Is Seidl's plan optimal for two electrons with a softened Coulomb repulsion?

On a continuous line, the unit cells from x = 0 to 11 have constant densities ρ = A 0.05, B 0.3, C 0.2, D 0.1, E 0.25, F 0.2, G 0.15, H 0.25, J 0.2, K 0.1, L 0.2. Pairs at distance d repel with w = 1/√(d² + 20.25). V is the least mean repulsion of any plan, a joint distribution of the 2 positions with density ρ.

Bounds on V are rounded outwards (lower ones down, upper ones up), and percentages come from the printed numbers. Numbers after “at least” are rounded down, and those after “within” up, as is the constant κ.

With ∫xρ = 11.15 and ∫x²ρ ≈ 80.37, the mean d² of a pair is at most 2(80.37 − 124.32/2) ≈ 36.4, which would need a fixed centre of mass. As w is falling and convex in d², V ≥ 0.132.

The running totals of ρ are 0.05, 0.35, 0.55, 0.65, 0.9, 1.1, 1.25, 1.5, 1.7, 1.8, 2. Seidl's plan puts particles where they reach t and t + 1, for t uniform in (0, 1), moving linearly through
t | positions | repulsion, at the unrounded positions
0 | 0, 5.5 | 0.141
0.05 | 1, 5.75 | 0.153
0.1 | 1.17, 6 | 0.151
0.25 | 1.67, 7 | 0.143
0.35 | 2, 7.4 | 0.142
0.5 | 2.75, 8 | 0.145
0.55 | 3, 8.25 | 0.145
0.65 | 4, 8.75 | 0.153
0.7 | 4.2, 9 | 0.152
0.8 | 4.6, 10 | 0.142
0.9 | 5, 10.5 | 0.141
1 | 5.5, 11 | 0.141
Integrating over t gives V ≤ 0.14547854. The plan would be optimal if w were convex in d, but w is concave below d ≈ 3.18. The tangent at d = 5.73 stays under w down to 0, and using it on that stretch makes w convex and gives V ≥ 0.14510559. The two differ because neighbours come within 4.75.

A plan on cell centres becomes a continuous one, with the same distances, when all particles slide together across their cells. This one gives V ≤ 0.14606:
probability | cells | d | repulsion, rounded
0.05 | AG | 6 | 0.13333
0.1 | BG | 5 | 0.14866
0.2 | BH | 6 | 0.13333
0.05 | CH | 5 | 0.14866
0.15 | CJ | 6 | 0.13333
0.05 | DJ | 5 | 0.14866
0.05 | DK | 6 | 0.13333
0.05 | EK | 5 | 0.14866
0.2 | EL | 6 | 0.13333
0.1 | FF | 0 | 0.22222

For a lower bound, take any plan and round each coordinate up or down at random, independently and without bias, to a mesh of spacing h. That adds a variance of h²/6 on average, so if w″ ≤ κ the repulsion rises by at most κh²/6 for each pair. Here w″ peaks at d² = 30.375, and κ = 0.00223 suffices. Whatever the plan, each cell's weight goes equally to its ends, giving node occupations m. So for any potential u on the nodes, the rounded plan costs at least the mesh bound, Σmu + min(repulsion − Σu), minimized over all their configurations. For h = 1, with an optimal u rounded:
x = 0, 1, 2, 3, 4, 5, 6, 7, 8, 9, 10, 11: m = 0.025, 0.175, 0.25, 0.15, 0.175, 0.225, 0.175, 0.2, 0.225, 0.15, 0.15, 0.1; u = 0, 0.01533, 0.03065, 0.04598, 0.0613, 0.07663, 0.08889, 0.07356, 0.05824, 0.04291, 0.02759, 0.01226
Rounded down, Σmu is 0.100384 and the minimum is 0.044438, with particles at 1 and 6.

Finer meshes, with upper bounds from sliding plans across cells of side h (the best of which stands for V in gap/V), give
h | nodes | mesh bound | κh²/6, rounded up | V ≥ | V ≤ | gap/V | time
1 | 12 | 0.14482 | 0.00038 | 0.14444 | 0.14606 | 1.1% | 0.01 s
1/2 | 23 | 0.14526 | 0.00010 | 0.14516 | 0.14554 | 0.26% | 0.01 s
1/4 | 45 | 0.145342 | 0.000024 | 0.145318 | 0.145408 | 0.062% | 0.02 s
1/8 | 89 | 0.1453621 | 0.0000059 | 0.1453562 | 0.1453803 | 0.017% | 0.03 s
1/16 | 177 | 0.1453678 | 0.0000015 | 0.1453663 | 0.1453713 | 0.0034% | 0.06 s
1/32 | 353 | 0.14536866 | 0.00000037 | 0.14536829 | 0.14537002 | 0.0012% | 0.2 s

In the finest mesh plan, particles come as close as 0.031, and the centre of mass has variance 2.1, against 2.3 in Seidl's. A particle's mean distance to its nearest neighbour, by its cell, is (uncertified)
cell | A | B | C | D | E | F | G | H | J | K | L
Seidl's plan | 5.12 | 5.13 | 5.31 | 5.00 | 5.17 | 5.23 | 5.08 | 5.34 | 5.01 | 5.10 | 5.47
mesh plan | 5.29 | 5.31 | 5.45 | 5.16 | 5.41 | 3.70 | 5.19 | 5.48 | 5.25 | 5.23 | 5.62

The best of these bounds are 0.14536829 ≤ V ≤ 0.14537002, so Seidl's plan is too high by at least 0.074%. Changing the range in w = 1/√(d² + s), and taking the better of the mesh h = 1/16 and the bounds from Seidl's plan:
s | V ≥ | V ≤ | Seidl's plan | which is
2.25 | 0.1850 | 0.1851 | 0.1851 | optimal, as the tangent at d = 1.91 leaves w unchanged at all its distances
6.25 | 0.1735 | 0.1736 | 0.1736 | optimal, as the tangent at d = 3.19 leaves w unchanged at all its distances
49 | 0.113437 | 0.113440 | 0.114681 | too high by at least 1.0%
182.25 | 0.06818 | 0.06819 | 0.06912 | too high by at least 1.3%